Hydrogen in a spherical cavity with a metal wall: local-energy bounds

In atomic units, H = −½∇² − 1/r + 0.2 − 2.5/(25 − r²) acts in the 3D continuum region r < 5, with ψ = 0 at r = 5. The last two terms are the potentials of the charge that the nucleus and the electron induce on the grounded wall. Bound E, the lowest level with ℓ = 0, from both sides. Levels are counted within that sector.

Bounds are rounded outwards (lower ones down, upper ones up). Gaps come from the printed numbers.

Put r = 5x and write the radial function as f(x). On 0 < x < 1,
  Hf = [−(x − x³)f″ − (2 − 2x²)f′ − (10 − 5x − 10x² + 10x³)f]/(50x − 50x³).
The boundary condition is f(1) = 0. If f > 0 inside, E lies between the extremes of the local energy e = Hf/f (Barta). For e to stay finite, f needs f′(0) = −5f(0) (the cusp) and f″(1) = ½f′(1).

For f = a₀ + a₁x + a₂x² + a₃x³ that means 5a₀ + a₁ = 0, a₀ + a₁ + a₂ + a₃ = 0 and a₁ − 2a₂ − 9a₃ = 0, so f = 7 − 35x + 41x² − 13x³ = (1 − x)(7 − 28x + 13x²). It has a zero between 0 and 1/2, since f(1/2) = −15/8, and gives no bound.

Degree 7 allows:
  f = (1 − x)(47 − 188x + 387x² − 486x³ + 380x⁴ − 169x⁵ + 33x⁶) = 47 − 235x + 575x² − 873x³ + 866x⁴ − 549x⁵ + 202x⁶ − 33x⁷,
  f′ = −235 + 1150x − 2619x² + 3464x³ − 2745x⁴ + 1212x⁵ − 231x⁶,
  f″ = 1150 − 5238x + 10392x² − 10980x³ + 6060x⁴ − 1386x⁵,
  (50x − 50x³)·Hf = −865x + 3551x² − 5085x³ + 1069x⁴ + 4176x⁵ − 1997x⁶ − 4326x⁷ + 5497x⁸ − 2350x⁹ + 330x¹⁰,
  e = (−865 + 1821x − 578x² − 1908x³ + 938x⁴ + 1787x⁵ − 1690x⁶ + 330x⁷)/(2350 − 7050x + 9950x² − 4950x³ − 5300x⁴ + 10550x⁵ − 6800x⁶ + 1650x⁷).
Expand both polynomials in x^j(1 − x)^(7 − j):
j | numerator | denominator | ratio
0 | −865 | 2350 | −0.3681
1 | −4234 | 9400 | −0.4504
2 | −7817 | 17000 | −0.4598
3 | −7758 | 21300 | −0.3642
4 | −6329 | 15650 | −0.4044
5 | −3477 | 8050 | −0.4319
6 | −953 | 2500 | −0.3812
7 | −165 | 400 | −0.4125
The denominators are positive, so f has no other zero and e is a weighted mean of the ratios. Rows 2 and 3, rounded outwards, prove −0.4599 ≤ E ≤ −0.3642. Subdivision sharpens that to −0.4221 ≤ E ≤ −0.3680, with e least near x = 0.31.

Degree 9 does better:
  f = (1 − x)(47 − 188x + 403x² − 577x³ + 598x⁴ − 448x⁵ + 232x⁶ − 74x⁷ + 11x⁸) = 47 − 235x + 591x² − 980x³ + 1175x⁴ − 1046x⁵ + 680x⁶ − 306x⁷ + 85x⁸ − 11x⁹,
  f′ = −235 + 1182x − 2940x² + 4700x³ − 5230x⁴ + 4080x⁵ − 2142x⁶ + 680x⁷ − 99x⁸,
  f″ = 1182 − 5880x + 14100x² − 20920x³ + 20400x⁴ − 12852x⁵ + 4760x⁶ − 792x⁷,
  (50x − 50x³)·Hf = −961x + 4675x² − 10019x³ + 11230x⁴ − 4435x⁵ − 4724x⁶ + 6690x⁷ − 1266x⁸ − 3205x⁹ + 2865x¹⁰ − 960x¹¹ + 110x¹²,
  e = (−961 + 2753x − 3552x² + 1373x³ + 1863x⁴ − 2371x⁵ + 85x⁶ + 1275x⁷ − 740x⁸ + 110x⁹)/(2350 − 7050x + 10750x² − 8700x³ + 1050x⁴ + 7500x⁵ − 10800x⁶ + 7900x⁷ − 3150x⁸ + 550x⁹).
Expand both polynomials in x^j(1 − x)^(9 − j):
j | numerator | denominator | ratio
0 | −961 | 2350 | −0.4089
1 | −5896 | 14100 | −0.4182
2 | −16124 | 38950 | −0.4140
3 | −27131 | 66550 | −0.4077
4 | −31409 | 75900 | −0.4138
5 | −25157 | 61100 | −0.4117
6 | −14185 | 34550 | −0.4106
7 | −5575 | 13450 | −0.4145
8 | −1355 | 3300 | −0.4106
9 | −165 | 400 | −0.4125
Rows 1 and 3, rounded outwards, prove −0.4182 ≤ E ≤ −0.4076. Subdivision sharpens that to −0.4136 ≤ E ≤ −0.4089, with e least near x = 0.20.

The next level in the sector is Δ ≈ 0.563 higher. Polynomials fitted to flatten e about a numerical solution's energy, checked exactly, give:
degree | lower | upper | gap/Δ | seconds
5 | −0.55 | −0.21 | 0.60 | 0.007
7 | −0.420 | −0.402 | 0.032 | 0.01
9 | −0.41300 | −0.41256 | 7.8e-4 | 0.01
11 | −0.4127815 | −0.4127780 | 6.2e-6 | 0.02
14 | −0.412779704 | −0.412779673 | 5.5e-8 | 0.03

At E ≈ −0.4128 the eigenfunction's series begins 1 − 5x + 12.6x² − 21.2x³ + 26.5x⁴ − 26.1x⁵, and f/47 begins 1 − 5x + 12.6x² − 20.9x³ + 25x⁴ − 22.3x⁵. The printed f of degree 9 has ⟨r⟩ ≈ 1.506, against 1.505 for the eigenfunction (both uncertified). Its bounds are 0.0083 Δ apart, while its mean energy is only 5.9e-7 Δ above E (from unrounded values).

Local-energy bounds on the lowest level at four values of ℓ:
ℓ | lower | upper
0 | −0.41278 | −0.41277
1 | 0.03909 | 0.03910
2 | 0.32655 | 0.32656
3 | 0.64010 | 0.64011
So E lies below every level of ℓ = 1, 2 and 3.